Order of two Bloch levels at K in a hexagonal lattice with space group P6₃/mmc

A particle in the infinite continuum has H = −∇² + V, with

V = −0.6 C₁
C₁ = [sin x − sin y − sin(x − y)] sin z

The coordinates are the phases bᵢ·r of the cell's reciprocal basis, so ∇² = ∂x² + ∂x∂y + ∂y² + 0.5∂z², with energies in units of ħ²b₁²/2m. Reciprocal vectors G = (h, j, l) have integer entries, and |G|² = h² + hj + j² + 0.5l².

At Bloch vectors ±k, with k = (1/3, 1/3, 0), sector A is even under (x, y, z) → (x, x − y, z) and (x, y, −z + π), and odd under (−x, −x + y, z + π). Sector B is even under (−x, −x + y, z + π) and (x, y, −z + π), and odd under (−y, −x, z). Bound their lowest levels, E_A and E_B, and Δ = E_B − E_A.

Bounds are rounded outwards (lower ones down, upper ones up), and each term in a sum's upper bound is rounded up. Percentages and bounds on Δ come from the printed numbers.

Term by term V ≥ −(0.6×3) = −1.8, and subdividing the cell proves V ≥ v = −1.56.

Sector A has symmetrized waves of kinetic energy 1/3, 5/6, 5/6, …, of which seven are needed.

function | kinetic energy t | mean square
f₁ = sin(2x/3 − y/3) + sin(x/3 + y/3) | 1/3 | 1
f₂ = cos(2x/3 − y/3) sin z + cos(x/3 + y/3) sin z | 5/6 | 1/2
f₃ = cos(x/3 − 2y/3) sin z | 5/6 | 1/4
f₄ = cos(4x/3 − 2y/3) sin z + cos(2x/3 + 2y/3) sin z | 11/6 | 1/2
f₅ = cos(2x/3 − 4y/3) sin z | 11/6 | 1/4
f₆ = cos(5x/3 − y/3) sin z + cos(4x/3 + y/3) sin z | 17/6 | 1/2
f₇ = cos(5x/3 − 4y/3) sin z + cos(x/3 + 4y/3) sin z | 17/6 | 1/2

C₁f₁ = (1/2) f₂ − f₃ + (1/2) f₄ − f₅ − (1/2) f₆ + (1/2) f₇
Vf₁ = −0.3 f₂ + 0.6 f₃ − 0.3 f₄ + 0.6 f₅ + 0.3 f₆ − 0.3 f₇

So f₁ has energy θ = 1/3, and squared couplings (after normalization) w₂ = 0.3²/2 = 0.045, w₃ = 0.6²/4 = 0.09, w₄ = 0.3²/2 = 0.045, w₅ = 0.6²/4 = 0.09, w₆ = 0.3²/2 = 0.045 and w₇ = 0.3²/2 = 0.045. Orthogonal to f₁, H ≥ t + v ≥ 5/6 − 1.56 = −109/150. By the Schur complement, any E below −109/150 with Σ w/(t + v − E) ≤ θ − E is a lower bound. At E = −0.86 the sum is 0.135/(2/15) + 0.135/(17/15) + 0.09/(32/15) ≤ 1.013 + 0.120 + 0.043 = 1.176, and θ − E = 179/150, so E_A ≥ −0.86. Temple's inequality gives nothing from f₁, since −109/150, the bound on the sector's second level, doesn't exceed θ. V averages 0 in f₃, so f₁ + u f₃ has energy (1/3 + 0.3 u + (5/24) u²)/(1 + 0.25 u²), and u = −0.94 gives E_A ≤ 0.20.

Sector B starts at t = 1/3, 4/3, 7/3, …, of which two are needed.

function | t | mean square
g₁ = sin(2x/3 − y/3) − sin(x/3 − 2y/3) − sin(x/3 + y/3) | 1/3 | 3/2
g₂ = [cos(5x/3 − 4y/3) − cos(5x/3 − y/3) − cos(4x/3 − 5y/3) + cos(4x/3 + y/3) + cos(x/3 − 5y/3) − cos(x/3 + 4y/3)] sin z | 17/6 | 3/2

C₁g₁ = (1/2) g₂
Vg₁ = −0.3 g₂

Here θ = 1/3, and w₂ = 0.3² = 0.09. E must stay below 4/3 − 1.56 = −17/75. At E = −0.23 the sum is 0.09/(451/300) ≤ 0.060, and θ − E = 169/300, so E_B ≥ −0.23. Temple fails, as −17/75 ≤ θ. V averages 0 in g₂, so g₁ + u g₂ has energy (1/3 − 0.6 u + (17/6) u²)/(1 + u²), and u = 0.12 gives E_B ≤ 0.30.

So far −0.43 ≤ Δ ≤ 1.16, which leaves the order open. Now let P project on a sector's n functions of least kinetic energy, listed above or not. Ritz's upper bound ignores the rest. Schur's lower bound keeps the couplings to them, but lowers V to −1.56 among them. Aronszajn's lowers W = V + 1.56 ≥ 0 to WP(PWP)⁻¹PW, and also bounds the second level, which Temple's inequality needs.

sector | n | Ritz (upper) | Schur | Aronszajn | Temple | (upper − best lower)/splitting | time
A | 1 | 0.34 | −0.86 | −0.77 | no bound | 356% | 4 ms
A | 3 | 0.14 | −0.41 | −0.31 | no bound | 144% | 4 ms
A | 10 | 0.030 | −0.057 | −0.046 | −0.173 | 24% | 4 ms
A | 25 | −0.0151 | −0.0171 | −0.0170 | −0.0273 | 0.61% | 6 ms
A | 57 | −0.016620 | −0.016643 | −0.016643 | −0.016887 | 0.0074% | 10 ms
A | 126 | −0.01664013 | −0.01664017 | −0.01664017 | −0.01664077 | 1.3×10⁻⁵% | 30 ms
B | 1 | 0.34 | −0.23 | −0.23 | no bound | 183% | 4 ms
B | 4 | 0.334 | 0.234 | 0.249 | 0.213 | 27% | 4 ms
B | 9 | 0.29543 | 0.29455 | 0.29459 | 0.29159 | 0.27% | 4 ms
B | 21 | 0.2947821 | 0.2947774 | 0.2947776 | 0.2947398 | 0.0014% | 5 ms

Hence 0.31141773 ≤ Δ ≤ 0.31142227, and A is lower. The table's percentages take the splitting as 0.31142. Among all the levels at this k (uncertified), E_A is shared by bands 1 and 2 and E_B is band 3.

First-order perturbation theory gives Δ = 0, missing the splitting. Second order gives 1/3 − 0.135/0.5 − 0.135/1.5 − 0.09/2.5 ≈ −0.06267 for A, which is provably too low, by about 15% of |Δ|. For B it gives 1/3 − 0.09/2.5 ≈ 0.29733, which is provably too high, by about 0.82% of |Δ|.

Against E_B ≈ 0.294778 (from a more precise calculation), at n = 9 the Ritz value, 0.295421, is 0.000643 too high and the Schur bound, 0.294551, is 0.000227 too low. The omitted part of the state has mean kinetic energy 6.1 and mean potential −0.2 (uncertified), where the bound assumes −1.56. Giving every omitted function the least of their kinetic energies, 16/3, makes the Schur bound 0.294341, which multiplies its error by 1.9. Using the floor −1.8 instead makes the Schur bound 0.294496, which multiplies its error by 1.2.